Confining the equilibrium size of ¹A₁ in two electrons on four charges 3/4 (T shape)

Two electrons move in the continuum around fixed point charges: X(2), X(3) and X(4) are each a distance R from X(1), with X(2) and X(3) opposite and X(4) at right angles to them. In atomic units Ĥ = h₁ + h₂ + 1/r₁₂ + C/R, with h = −∇²/2 − (3/4)/r_X(1) − (3/4)/r_X(2) − (3/4)/r_X(3) − (3/4)/r_X(4). Here C/R is the centres' exact repulsion, so C is 3·(9/16)/1 + 2·(9/16)/1.414 + (9/16)/2 ≈ 2.764. The point group is C2v, with X(1) at (0, 0, −0.25)R, X(2) at (0, 1.00, −0.25)R, X(3) at (0, −1.00, −0.25)R and X(4) at (0, 0, 0.75)R. E(R) is the lowest level in ¹A₁ (totally symmetric). Where is its minimum, with the shape held fixed?

Bounds are rounded outwards (lower ones down, upper ones up), C is rounded down in the bound for small R, and each chord's constant term comes from its rounded slope. Gaps and percentages come from the printed numbers, and the gaps are rounded up.

At each size, h is replaced by certified lower bounds on its levels, and 1/r₁₂ by the smaller (Q r₁₂ Q)⁻¹ on a set Q of orbital pairs. That is Bazley's lower bound on E, and it also gives a ρ below the next level. A normalized ψ of K correlated Gaussians gives the upper bound λ, with residual r = (Ĥ − λ)ψ. For a shift c that makes Ĥ + c positive, (Ĥ − E)(Ĥ − ρ)/(Ĥ + c) ≥ 0. This weighted form of Temple's inequality puts E within the gap μ(ρ + c)/(ρ − λ) of λ, for a certified μ ≥ ⟨r|(Ĥ + c)⁻¹|r⟩, rounded up far enough to cover the rounding of λ. An uncertified scan with a small basis locates the well and guides the choice of sizes. At R = 1.72, where ρ = −0.399 and c = 2.793:

K | λ | weighted gap
8 | −0.8945 | 0.0133·2.394/0.4955 ≤ 0.0643
16 | −0.8989 | 0.00458·2.394/0.4999 ≤ 0.0220
32 | −0.90065 | 0.000900·2.394/0.50165 ≤ 0.00430
64 | −0.900969 | 0.000149·2.394/0.501969 ≤ 0.000711
128 | −0.9010179 | 1.78×10⁻⁵·2.394/0.5020179 ≤ 0.0000849
256 | −0.9010236 | 2.19×10⁻⁶·2.394/0.5020236 ≤ 0.0000105

The well's lowest upper bound is U = −0.9010236, at R = 1.72. Other sizes, each with its own c, can do with fewer Gaussians where they lie well above that:

R | Bazley | ρ | K | λ | weighted gap | best lower bound L | seconds
1 | −0.7353 | 0.148 | 16 | −0.7033 | 0.00368·3.684/0.8513 ≤ 0.0160 | −0.7193 | 7.9
1.52 | −0.9123 | −0.317 | 64 | −0.893166 | 0.000124·2.765/0.576166 ≤ 0.000596 | −0.893762 | 14
1.675 | −0.9176 | −0.383 | 256 | −0.90065166 | 1.94×10⁻⁶·2.447/0.51765166 ≤ 0.00000918 | −0.90066084 | 85
1.711 | −0.9177 | −0.396 | 256 | −0.90100207 | 1.95×10⁻⁶·2.409/0.50500207 ≤ 0.00000931 | −0.90101138 | 85
1.72 | −0.9176 | −0.399 | 256 | −0.9010236 | 2.19×10⁻⁶·2.394/0.5020236 ≤ 0.0000105 | −0.9010341 | 94
1.735 | −0.9175 | −0.404 | 256 | −0.90100451 | 1.98×10⁻⁶·2.383/0.49700451 ≤ 0.00000950 | −0.90101401 | 87
1.77 | −0.9170 | −0.416 | 256 | −0.9007063 | 2.20×10⁻⁶·2.343/0.4847063 ≤ 0.0000107 | −0.9007170 | 91
1.95 | −0.9081 | −0.463 | 64 | −0.894614 | 0.000168·1.95/0.431614 ≤ 0.000760 | −0.895374 | 16
2.9 | −0.8244 | −0.586 | 16 | −0.8139 | 0.00602·1.551/0.2279 ≤ 0.0410 | −0.8244 | 9.8
6 | −0.6369 | −0.611 | 8 | −0.617 | 0.0142·1.519/0.006 ≤ 3.595 | −0.6369 | 8.6
13 | −0.5861 | −0.576 | 8 | −0.5835 | 0.00368·1.782/0.0075 ≤ 0.8744 | −0.5861 | 18
27 | −0.5738 | −0.569 | 8 | −0.5640 | no bound | −0.5738 | 21

Scaling lengths by R turns R²Ĥ into a kinetic energy plus R times a fixed potential, so R²E is concave and lies above its chords. Between sizes a and b, R²(E − U) is therefore at least its own chord less |U|(R − a)(b − R). Give each size with L > U the reach w = R√((L − U)/|U|), rounded down. By Cauchy–Schwarz, E stays above U between two sizes whose reaches add up to more than the step between them:

R | L − U | w | w + next w, against the step
1 | 0.1817236 | 0.449 | 0.585 > 0.52
1.52 | 0.0072616 | 0.136 | 0.1696 > 0.155
1.675 | 0.00036276 | 0.0336 | 0.0399 > 0.036
1.711 | 0.00001222 | 0.0063 | —
1.72 | −0.0000105 | no reach | —
1.735 | 0.00000959 | 0.00566 | 0.03826 > 0.035
1.77 | 0.0003066 | 0.0326 | 0.1866 > 0.18
1.95 | 0.0056496 | 0.154 | 0.999 > 0.95
2.9 | 0.0766236 | 0.845 | 4.085 > 3.1
6 | 0.2641236 | 3.24 | 10.92 > 7
13 | 0.3149236 | 7.68 | 23.88 > 14
27 | 0.3272236 | 16.2 | —

For small R, uniting the centres and dropping the electrons' repulsion (1s², charge 3) gives E ≥ −9 + 2.7642/R, which is at least 0.21 up to R = 0.3. Its reach there is 0.333, and 0.782 > 0.7 joins it to R = 1. For large R, the lowest level of h is above −0.3647 at R = 27 and never falls on stretching (Lieb and Simon), so from there on E ≥ −0.7294 > U. Over all R, then, E is lowest between R = 1.711 and 1.735 (±0.70%). The chords there, rounded down to R²E ≥ 2.6643827 − 3.0988384R and 2.6819315 − 3.1090412R, keep E above −0.901035 and −0.901043, so that minimum is in [−0.901043, −0.9010236]. The minimum is between 0.3385236 and 0.338543 below separated centres with one 1s electron on a charge 3/4 and one 1s electron on another charge 3/4 (−9/32 − 9/32 = −0.5625), a depth known to ±0.0029%. Other ways of breaking up, or of changing shape, may lie lower. Bazley's bounds alone first exceed U at R = 1 and 2.9, going outwards.